Temple and Lehmann bounds for a power-law potential in the g wave

In the continuum in three dimensions, H = −∇² + V(r) (ħ = 1, mass ½), with V(r) = r^(2/3). Bound the lowest level E with ℓ = 4, using N-term polynomials in r times r⁵ e^(−r) or in r² times r⁵ e^(−0.09r²) as reduced radial functions. Errors are relative to the kinetic energy.

Bounds are rounded outwards (lower ones down, upper ones up), and Temple's parameter ρ is rounded down. Errors and the gap come from the printed numbers.

Temple's bound, E ≥ ⟨H⟩ − σ²/(ρ − ⟨H⟩) with σ² = ⟨H²⟩ − ⟨H⟩², follows from (H − E)(H − ρ) ≥ 0. It needs a ρ above ⟨H⟩ and no higher than the rest of this sector's spectrum. Interval arithmetic shows V + 20/r² ≥ 6.5275 + 0.158301/sinh²(0.1r) − 4.3239 sech²(0.1r). That Pöschl–Teller potential, a constant plus α²s(s − 1)/sinh²(αr) − α²b(b + 1) sech²(αr) with α = 0.1, s = 4.51 and b = 20.3, adds −α²(b − s − 2n)² to that constant for n nodes. It therefore has its second level at 6.5275 − (0.1·13.79)² ≈ 4.6259, so take ρ = 4.62. For reference, node counting gives 4.04716831 < E < 4.04716832, with a kinetic energy near 1.01. The tables give the N-term Ritz upper bound, that state's variance and Temple bound, and Lehmann's lower bound. Brackets give errors from the middle of the node count's interval.

For u = r⁵ e^(−r), Hu/u = 10/r − 1 + r^(2/3). ⟨1/r⟩ = 1/5 = 0.2 and ⟨r^(2/3)⟩ ≈ 3.084692, so ⟨H⟩ ≈ 4.084692. The square is 100/r² − 20/r + 20/r^(1/3) + 1 − 2r^(2/3) + r^(4/3), so ⟨H²⟩ ≈ 4.444444 − 4.000000 + 11.567594 + 1.000000 − 6.169384 + 9.901651 ≈ 16.74431 and σ² ≈ 0.05960. Temple subtracts 0.05960/0.5353 ≈ 0.1113.
With u normalized and ru added, the matrices of 1, H and H² are S ≈ [[1, 5.5], [5.5, 33]], H ≈ [[4.08469, 22.494], [22.494, 136.962]] and G ≈ [[16.7443, 92.2071], [92.2071, 570.751]]. From the unrounded entries, Ritz's equation is λ² − 8.844605λ + 19.44249 ≈ 0. Lehmann's bound, the best Temple bound in the span, is the root below ρ of det(G − ρH − λ(H − ρS)), here λ² − 10.4608λ + 25.8576 ≈ 0.
N | Ritz | its σ² | its Temple bound | Lehmann
1 | 4.085 (3.7%) | 0.0596 | 3.973 (7.3%) | 3.973 (7.3%)
2 | 4.0843 (3.7%) | 0.0636 | 3.965 (8.1%) | 4.005 (4.2%)
3 | 4.0531 (0.59%) | 0.00917 | 4.036 (1.1%) | 4.0423 (0.48%)
4 | 4.0485 (0.13%) | 0.00587 | 4.0382 (0.89%) | 4.0427 (0.44%)
6 | 4.04728 (0.011%) | 0.000300 | 4.04675 (0.041%) | 4.04691 (0.026%)
8 | 4.047189 (0.0020%) | 0.000122 | 4.04697 (0.020%) | 4.04706 (0.011%)
At N = 8 (70 ms), the Ritz state's innermost 1% of probability carries 61% of σ², and its outermost 1% carries 22%.

For u = r⁵ e^(−0.09r²), Hu/u = 1.98 + r^(2/3) − 0.0324r². ⟨r^(2/3)⟩ ≈ 3.0632253 and ⟨r²⟩ = 275/9 ≈ 30.555556, so ⟨H⟩ ≈ 4.0532253. The square is 3.9204 + 3.96r^(2/3) + r^(4/3) − 0.128304r² − 0.0648r^(8/3) + 0.00104976r⁴, so ⟨H²⟩ ≈ 3.920400 + 12.130372 + 9.580436 − 3.920400 − 6.432773 + 1.158300 ≈ 16.436335 and σ² ≈ 0.007700. Temple subtracts 0.007700/0.5668 ≈ 0.01359.
Adding r²u gives S ≈ [[1, 30.5556], [30.5556, 1103.4]], H ≈ [[4.05323, 124.021], [124.021, 4585.99]] and G ≈ [[16.4363, 503.732], [503.732, 19129.2]]. From the unrounded entries, Ritz's equation is λ² − 8.713984λ + 18.89093 ≈ 0. Lehmann's is λ² − 9.225246λ + 20.94805 ≈ 0.
N | Ritz | its σ² | its Temple bound | Lehmann
1 | 4.05323 (0.60%) | 0.00770 | 4.0396 (0.75%) | 4.0396 (0.75%)
2 | 4.05294 (0.57%) | 0.00751 | 4.0396 (0.75%) | 4.0396 (0.75%)
3 | 4.04765 (0.048%) | 0.00115 | 4.0456 (0.16%) | 4.04623 (0.093%)
4 | 4.04742 (0.025%) | 0.000692 | 4.04621 (0.095%) | 4.04630 (0.086%)
6 | 4.047194 (0.0025%) | 0.000106 | 4.04700 (0.017%) | 4.04701 (0.016%)
8 | 4.0471725 (0.00041%) | 0.0000241 | 4.047130 (0.0038%) | 4.047131 (0.0037%)
At N = 8 (90 ms), the Ritz state's innermost 1% of probability carries 50% of σ², and its outermost 1% carries 11%. The node count's ρ = 4.636 would take Lehmann's bound to 4.047137 (0.0031%).

With ρ = 4.62, the tables give at best 4.047131 ≤ E ≤ 4.0471725, a gap of 0.0041%.